Closed-form bounds for a benzenoid C₃₄H₂₀ hydrocarbon of eight rings in the Hubbard model

The molecule is C₃₄H₂₀, with the SMILES c1ccc2cc3c(ccc4c5ccccc5c5ccc6cc7ccccc7cc6c5c34)cc2c1. Its 34 carbons, numbered in that order, have one π orbital each, and the 41 bonds are 1–2–…–31, 32–33–34, 1–34, 4–33, 6–31, 7–32, 10–31, 11–16, 17–30, 20–29 and 22–27. The Hamiltonian is H = −t Σ hᵢⱼ + U Σ nᵢ↑nᵢ↓, where hᵢⱼ = Σσ (c†ᵢσ cⱼσ + h.c.) hops along a bond. Here t = 1 and U = 1, so energies are in units of t.

We bracket E₀, the lowest energy of this finite lattice model with 34 π electrons, from the bond graph and its spectrum. Working figures are rounded, while bounds come from interval arithmetic.

Bounds are rounded outwards (lower ones down, upper ones up), and working figures to the nearest. Gaps and percentages come from the printed bounds.

The graph is bipartite, with the 17 atoms 1, 3, 5, 7, 9, 11, 13, 15, 17, 19, 21, 23, 25, 27, 29, 31 and 33 on one sublattice and 17 on the other, so by Lieb's theorem the ground state has spin 0. Its adjacency matrix A has no zero eigenvalues, and the eigenvalues are ±x, where y = x² solves y¹⁷ − 41y¹⁶ + 758y¹⁵ − … − 1681 = 0. So x = 2.6215, 2.3913, 2.2901, 1.9833, 1.9810, 1.5769, 1.5290, 1.4586, 1.3774, 1.1785, 1.1433, 1.1419, 0.9270, 0.8060, 0.7670, 0.4895 and 0.3477. Dropping the repulsion gives E₀ ≥ −2Σx ≥ −48.020.

At half filling the repulsion equals 0.5Σ(nᵢ − 1)². Give each atom all of its repulsion and half of each hop. Its d neighbours act as one orbital with hopping √d/2, so that star's lowest energy is 0.25 − √(0.0625 + d). With 20 of degree 2 and 14 of degree 3, E₀ ≥ −20×1.1862 − 14×1.5000 = −44.7240.

Langer and Mattis's bound splits H − 8.5 by spin, into two copies of Tσ + 0.25Σsᵢ(nᵢσ − ½), where Tσ is one spin's hopping and sᵢ = 2nᵢ,−σ − 1 = ±1 is conserved. With s the diagonal matrix of those signs, each is at least −½tr√(A² + 0.0625 − 0.25(As + sA)). Changing sign on one sublattice reverses only the last term, so by concavity it can be dropped:
E₀ ≥ 8.5 − tr√(A² + 0.0625) ≈ 8.5 − 2(2.6334 + 2.4043 + 2.3037 + 1.9990 + 1.9967 + 1.5966 + 1.5493 + 1.4799 + 1.3999 + 1.2047 + 1.1703 + 1.1689 + 0.9601 + 0.8439 + 0.8067 + 0.5496 + 0.4282) = −40.4904, and the certified bound is E₀ ≥ −40.491.

Counting closed walks avoids the eigenvalues. From tr A² = 82, Jensen's inequality gives E₀ ≥ 8.5 − 34√(41/17 + 0.0625) ≥ −44.982. The graph has 41 bonds, 62 two-bond paths, 95 three-bond paths, 14 three-armed stars and eight 6-cycles, so tr A⁴ = 2×41 + 4×62 = 330 and tr A⁶ = 2×41 + 12×62 + 6×95 + 12×14 + 12×8 = 1660. The Gauss rule with these moments of y = x² has nodes at the roots of 1124y² − 7345y + 6805, 1.11763 and 5.41707, with weights 23.76596 and 10.23404. It can only overestimate √(y + 0.0625), whose fourth derivative is negative, so E₀ ≥ −41.275, which recovers 83% of the 4.491 that Jensen lost.

From above, the free determinant has double occupancy 1/4 on each atom, so E₀ ≤ 8.5 − 2Σx ≤ −39.519.

The free determinant Φ can also be mixed with Σ(nᵢ↑ − ½)(nᵢ↓ − ½)Φ. Φ's bond orders pᵢⱼ = (sign A)ᵢⱼ are 0.590 (1–2), 0.734 (1–34), 0.733 (2–3), 0.542 (3–4), 0.592 (4–5), 0.491 (4–33), 0.633 (5–6), 0.493 (6–7), 0.472 (6–31), 0.511 (7–8), 0.618 (7–32), 0.758 (8–9), 0.532 (9–10), 0.457 (10–11), 0.591 (10–31), 0.590 (11–12), 0.547 (11–16), 0.701 (12–13), 0.625 (13–14), 0.596 (21–22), 0.540 (22–23) and 0.493 (30–31) up to symmetry. Before rounding, they have Σp⁴ = 5.658 over all pairs and Σp³ = 8.793 over bonds. By Wick's theorem the new state has norm² v = (34 + 2×5.658)/16 = 2.832, and lies (48.020 + 2×8.793)/(4v) = 5.791 above Φ. This two-state mixture has about −39.520 + 2.8955 − √(2.8955² + v), and gives E₀ ≤ −39.973.

With the two-state mixture, −40.491 ≤ E₀ ≤ −39.973, a gap of 1.3% of that state's binding energy from separate atoms. Redoing the closed-form constructions at other U gives:

U | E₀ ≥ | ≤ free determinant | ≤ two-state mixture | gap to the best of these
0.25 | −45.958 | −45.894 | −45.925 | 0.072%
0.5 | −44.019 | −43.769 | −43.889 | 0.30%
2 | −34.631 | −31.019 | −32.564 | 6.3%
3 | −30.016 | −22.519 | −25.444 | 18%
4 | −26.329 | −14.019 | −18.452 | 43%